Band minimum with Rashba spin–orbit coupling, in a hexagonal lattice with plane group p3m1

A spin-½ particle in the infinite plane has H = p² + 0.5 p₁σy − 0.5 p₂σx + V, where p₁ and p₂ are the components of −i∇ along ∇x and across it (on the side of ∇y), and

V = 0.3 C₁ − 0.2 C₂ − 0.2 C₃ − 0.1 C₄
C₁ = cos x + cos y + cos(x − y)
C₂ = sin x − sin y − sin(x − y)
C₃ = cos 2x + cos 2y + cos(2x − 2y)
C₄ = sin 2x − sin 2y − sin(2x − 2y)

The coordinates are the phases bᵢ·r of the cell's reciprocal basis, so ∇² = ∂x² + ∂x∂y + ∂y², with energies in units of ħ²b₁²/2m. Reciprocal vectors G = (h, j) have integer entries, and |G|² = h² + hj + j². Bound its least energy E₁ over all Bloch vectors.

Bounds are rounded outwards (lower ones down, upper ones up), and squared distances are rounded up. Percentages come from the printed numbers.

Term by term V ≥ −(0.3×3 + 0.2×3 + 0.2×3 + 0.1×3) = −2.4, and subdividing the cell proves V ≥ v = −0.972. First bound E₀, the least energy of p² + V, whose eigenfunction is positive and so fully symmetric.

function | t = p² | mean square
f₁ = 1 | 0 | 1
f₂ = cos x + cos y + cos(x − y) | 1 | 3/2
f₃ = sin x − sin y − sin(x − y) | 1 | 3/2
f₄ = cos(2x − y) + cos(x − 2y) + cos(x + y) | 3 | 3/2
f₅ = cos 2x + cos 2y + cos(2x − 2y) | 4 | 3/2
f₆ = sin 2x − sin 2y − sin(2x − 2y) | 4 | 3/2
f₇ = cos(3x − 2y) + cos(3x − y) + cos(2x − 3y) + cos(2x + y) + cos(x − 3y) + cos(x + 2y) | 7 | 3
f₈ = sin(3x − 2y) − sin(3x − y) + sin(2x − 3y) − sin(2x + y) − sin(x − 3y) + sin(x + 2y) | 7 | 3
f₉ = cos 3x + cos 3y + cos(3x − 3y) | 9 | 3/2
f₁₀ = sin 3x − sin 3y − sin(3x − 3y) | 9 | 3/2

C₁f₁ = f₂
C₂f₁ = f₃
C₃f₁ = f₅
C₄f₁ = f₆
Vf₁ = 0.3 f₂ − 0.2 f₃ − 0.2 f₅ − 0.1 f₆
C₁f₂ = (3/2) f₁ + f₂ + f₄ + (1/2) f₅
C₂f₂ = −f₃ + (1/2) f₆
C₃f₂ = (1/2) f₂ + f₄ + (1/2) f₇ + (1/2) f₉
C₄f₂ = (1/2) f₃ − (1/2) f₈ + (1/2) f₁₀
Vf₂ = 0.45 f₁ + 0.2 f₂ + 0.15 f₃ + 0.1 f₄ + 0.15 f₅ − 0.1 f₆ − 0.1 f₇ + 0.05 f₈ − 0.1 f₉ − 0.05 f₁₀

Orthogonal to f₁ and f₂, p² + V ≥ t + v ≥ 1 − 0.972 = 0.028. So E = −0.34 is a lower bound if the Schur complement of p² + V − E on f₁ and f₂ is nonnegative. Each other function lowers that by at most the product of its couplings over t + v − E, which leaves [[a, b], [b, c]], with
a = 0.34 − 0.06/0.368 − 0.075/3.368 ≥ 0.1546
c = 2.31 − 0.03375/0.368 − 0.015/2.368 − 0.04875/3.368 − 0.0375/6.368 − 0.01875/8.368 ≥ 2.1893
|b| = |0.45 + 0.045/0.368 + 0.03/3.368| ≤ 0.5812
As a > 0 and ac ≥ b², E₀ ≥ −0.34. From above, f₁ + u f₂ has energy (0.9 u + 1.8 u²)/(1 + 1.5 u²), and u = −0.23 gives E₀ ≤ −0.103. More functions give −0.19810 ≤ E₀ ≤ −0.19809.

Without V the least energy is min [p² − 0.5 |p|] = −0.0625, so E₁ ≥ −1.0345. Multiplying the minimizing spinor plane wave by that eigenfunction gives E₁ ≤ E₀ − 0.0625 ≤ −0.2605. Completing squares, H = (p₁ + 0.25σy)² + (p₂ − 0.25σx)² − 0.125 + V. A gauge field, even a matrix one, can't bring the kinetic energy below that of the spinor's modulus, so this diamagnetic inequality gives E₁ ≥ E₀ − 0.125 ≥ −0.3231. Or give a share s of p² to the spin terms and the rest to V, and add the two parts' least energies. These rows include the best of s = 0.1, 0.2, …, 0.9:

s | spin part ≥ | lattice part ≥ | E₁ ≥
0.2 | −0.3125 | −0.2362 | −0.5487
0.4 | −0.1563 | −0.2885 | −0.4448
0.6 | −0.1042 | −0.3623 | −0.4665

V's symmetries, with the spin turned to match, and time reversal leave 1/12 of the zone, a triangle with corners Γ = (0, 0), M = (1/2, 0) and K = (1/3, 1/3). Keep 146 spinor waves, and use H ≥ p² − 0.5 |p| − 0.972 on the rest, with |p| ≥ |G| − max |k|, in a Schur complement at energy 0.4, to get a lower matrix. Cut the domain into cells, and let μ be the lower matrix's least eigenvalue at k, which is at most the lowest band there. For any point c, μ − |k − c|² is concave in k, so its least value at the corners bounds the whole cell. With rounded entries, eight triangles give E₁ ≥ −0.2879:

corners | μ there | c | squared distance to c | least difference
Γ, (1/4, 0), (1/12, 1/12) | −0.2449, −0.2818, −0.2741 | (0.2, 0) | 0.0400, 0.0025, 0.0109 | −0.2850
(1/12, 1/12), (1/6, 1/24), (1/6, 1/6) | −0.2741, −0.2791, −0.2821 | (0.16, 0.12) | 0.0101, 0.0057, 0.0026 | −0.2848
(1/6, 1/24), (1/4, 0), (1/6, 1/6) | −0.2791, −0.2818, −0.2821 | (0.21, 0.08) | 0.0051, 0.0048, 0.0057 | −0.2878
(1/6, 1/6), (1/3, 1/12), (1/4, 1/4) | −0.2821, −0.2736, −0.2701 | (0.22, 0.15) | 0.0023, 0.0098, 0.0139 | −0.2844
(1/4, 0), (1/3, 1/12), (1/6, 1/6) | −0.2818, −0.2736, −0.2821 | (0.22, 0.08) | 0.0049, 0.0133, 0.0058 | −0.2879
(1/4, 0), M, (1/3, 1/12) | −0.2818, −0.2489, −0.2736 | (0.31, 0) | 0.0036, 0.0361, 0.0095 | −0.2854
(1/4, 1/4), (1/3, 1/12), K | −0.2701, −0.2736, −0.2598 | (0.33, 0.18) | 0.0057, 0.0091, 0.0241 | −0.2839
(1/3, 1/12), M, K | −0.2736, −0.2489, −0.2598 | (0.33, 0.18) | 0.0091, 0.0307, 0.0241 | −0.2839

Ritz's value at about (0.154, 0.154), found by the bisection below, gives E₁ ≤ −0.282298. The slack is the distance to the best upper bound, as a share of E₀ − E₁ ≈ 0.0842. Now bisect the worst cell repeatedly, each half keeping its parent's bound if that is better. Here the corner values and distances aren't rounded.

method | E₁ ≥ | slack | time
diamagnetic | −0.3231 | 48% | –
sharing, s = 0.4 | −0.4448 | 193% | –
one triangle | −0.3358 | 64% | 26 ms
eight triangles | −0.2872 | 5.8% | 0.3 s
30 triangles | −0.28306 | 0.90% | 0.8 s
120 triangles | −0.282299 | 0.0012% | 3.4 s

So −0.282299 ≤ E₁ ≤ −0.282298. At Γ the band is at least −0.2449, so the minimum isn't there. The spin terms gain between 1.34 and 1.35 times what they do without V. At other couplings:

spin–orbit terms times | E₀ − E₁ | without V | a near-best k
0.5 | [0.0206, 0.0207] | 0.0156 | (0.07, 0.07)
1 | [0.0841, 0.0843] | 0.0625 | (0.15, 0.15)
1.5 | [0.2036, 0.2037] | 0.1406 | (0.33, 0.33)